Barta's bound for the XXZ model on a 19-site fragment of the honeycomb lattice

For 19 spins 1/2, H = Σ (SᵢˣSⱼˣ + SᵢʸSⱼʸ + 0.5 SᵢᶻSⱼᶻ) over 22 bonds: 1–2, 1–5, 2–6, 3–7, 4–5, 4–8, 5–9, 6–7, 6–10, 7–11, 8–13, 9–10, 9–14, 10–15, 11–12, 11–16, 13–14, 14–17, 15–16, 15–18, 16–19, 17–18. Bound the lowest energy E with total Sᶻ = 1/2, and the step from E to the lowest energy with Sᶻ = 3/2.

Bounds are rounded outwards (lower ones down, upper ones up) unless marked “about”, and the stars' minima are rounded down. Errors and the step's range come from the printed bounds.

Rotating the sublattice {2,5,7,8,10,12,14,16,18} by π about z (Marshall) makes every exchange element −1/2, so E ≥ min Hψ/ψ for any ψ > 0 on the 92,378 configurations with 9 spins down. If a counts antiparallel bonds, ψ = 1 has Hψ/ψ = 2.75 − 0.75a. As a is at most 22 and averages 22×2×9×10/(19×18) = 220/19, −13.75 ≤ E ≤ −5.934.

Take ψ = tᵃ with t = 1.22. Exchanging an antiparallel bond's spins adds −½t^(the change in a) to the diagonal energy. The worst configuration at each a:
a | configurations | down spins of the worst | Hψ/ψ
22 | 1 | {2,5,7,8,10,12,14,16,18} | −2.75 − ½(7t⁻² + 6t⁻³ + 9t⁻⁴) ≥ −8.785
21 | 2 | {1,3,4,6,9,11,13,15,17} | −2.5 − ½(8t⁻² + 6t⁻³ + 7t⁻⁴) ≥ −8.420
20 | 17 | {2,3,5,8,10,11,14,16,18} | −2.25 − ½(4 + t⁻¹ + 6t⁻² + 5t⁻³ + 4t⁻⁴) ≥ −8.955
19 | 79 | {1,3,4,6,9,11,13,16,18} | −2 − ½(4 + 2t⁻¹ + 8t⁻² + 3t⁻³ + 2t⁻⁴) ≥ −8.785
18 | 288 | {1,3,6,8,9,11,14,16,18} | −1.75 − ½(6 + 4t⁻¹ + 6t⁻² + t⁻³ + t⁻⁴) ≥ −8.906
17 | 911 | {2,3,4,9,10,11,13,16,17} | −1.5 − ½(10 + 2t⁻¹ + 3t⁻² + 2t⁻³) ≥ −8.879
16 | 2563 | {2,5,7,8,9,11,14,16,18} | −1.25 − ½(t⁴ + t² + 4 + 6t⁻¹ + 4t⁻²) ≥ −8.905
15 | 5260 | {2,3,4,8,9,10,11,16,17} | −1 − ½(t² + t + 11 + 2t⁻¹) ≥ −8.674
14 | 9431 | {1,2,3,8,9,11,14,15,16} | −0.75 − ½(t³ + t² + 3t + 7 + t⁻¹ + t⁻²) ≥ −8.478
13 | 13,362 | {1,3,8,9,10,11,14,15,16} | −0.5 − ½(t⁴ + t³ + 2t² + t + 5 + 2t⁻¹ + t⁻²) ≥ −8.270
12 | 15,443 | {2,4,5,6,7,11,14,16,17} | −0.25 − ½(t⁴ + 5t² + t + 4 + t⁻¹) ≥ −8.099
11 | 15,256 | {1,5,7,9,11,13,14,15,16} | −½(2t³ + 6t² + t + 2) ≥ −7.892
10 | 12,787 | {1,2,3,8,10,12,13,15,18} | 0.25 − ½(t⁴ + 2t³ + 5t² + t + 1) ≥ −7.505
9 | 8890 | {1,3,5,7,9,11,13,14,16} | 0.5 − ½(2t⁴ + 2t³ + 4t² + 1) ≥ −7.008
8 | 4989 | {1,2,6,8,10,12,13,15,18} | 0.75 − ½(3t⁴ + 2t³ + 3t²) ≥ −6.622
7 | 2164 | {3,4,6,7,8,10,13,15,18} | 1 − ½(3t⁴ + 3t³ + t²) ≥ −5.791
6 | 713 | {3…7,9,10,11,12} | 1.25 − ½(3t⁴ + 2t³ + t²) ≥ −4.634
5 | 183 | {1,2,3,6,7,10,15,17,18} | 1.5 − ½(3t⁴ + 2t³) ≥ −3.639
4 | 34 | {1…8,13} | 1.75 − ½(3t⁴ + t³) ≥ −2.481
3 | 5 | {1,2,3,6,7,11,12,16,19} | 2 − ½(2t⁴ + t³) ≥ −1.124
So E ≥ −8.955. Raising t worsens the row a = 16, and lowering it a = 20. Numerically, those values of a hold 19% and 2.7% of the true state's weight.

For comparison, a star of d bonds with Sᶻ = m has its lowest level at −Δ/4 − ½√((d+1)²/4 + (Δ² − 1)m²) if |m| ≤ (d − 1)/2, where Δ = 0.5 is the zz coupling. Its polarized states, at Δd/4, lie higher. H is the sum of the stars of 1, 2 and 3 bonds around {2,5,7,8,10,12,14,16,18}, with the minima −0.125 − 2/4, −0.125 − ½√(1.5² − 0.75×0.5²) and −0.125 − 4/4, so E ≥ −0.625 − 3×0.844 − 5×1.125 = −8.782.

The eigenvector certifies −7.63123 ≤ E ≤ −7.63122. Barta's and Rayleigh's bounds, each optimized, with parameters counted after symmetry and errors relative to that upper end:
  tᵃ (1 parameter, 0.2 s): −8.908 (17%) and −7.283 (4.6%)
  a factor per bond and site (23 parameters, 0.8 s): −8.417 (10%) and −7.413 (2.9%)
  + pairs at distance 2 (42 parameters, 2 s): −8.163 (7.0%) and −7.533 (1.3%)
  + all pairs (93 parameters, 14 s): −7.940 (4.0%) and −7.599 (0.42%)
Rayleigh's best t is about 1.393, and at its unrounded value Barta's bound is about −10.7.

With 8 spins down, such functions give [−7.673, −7.322]. So by them alone the step lies between −7.673 + 7.599 = −0.074 and −7.322 + 7.94 = 0.618, which doesn't even show its sign. That sector's eigenvector certifies [−7.34238, −7.34237], and the two eigenvectors narrow the difference to [0.28884, 0.28886].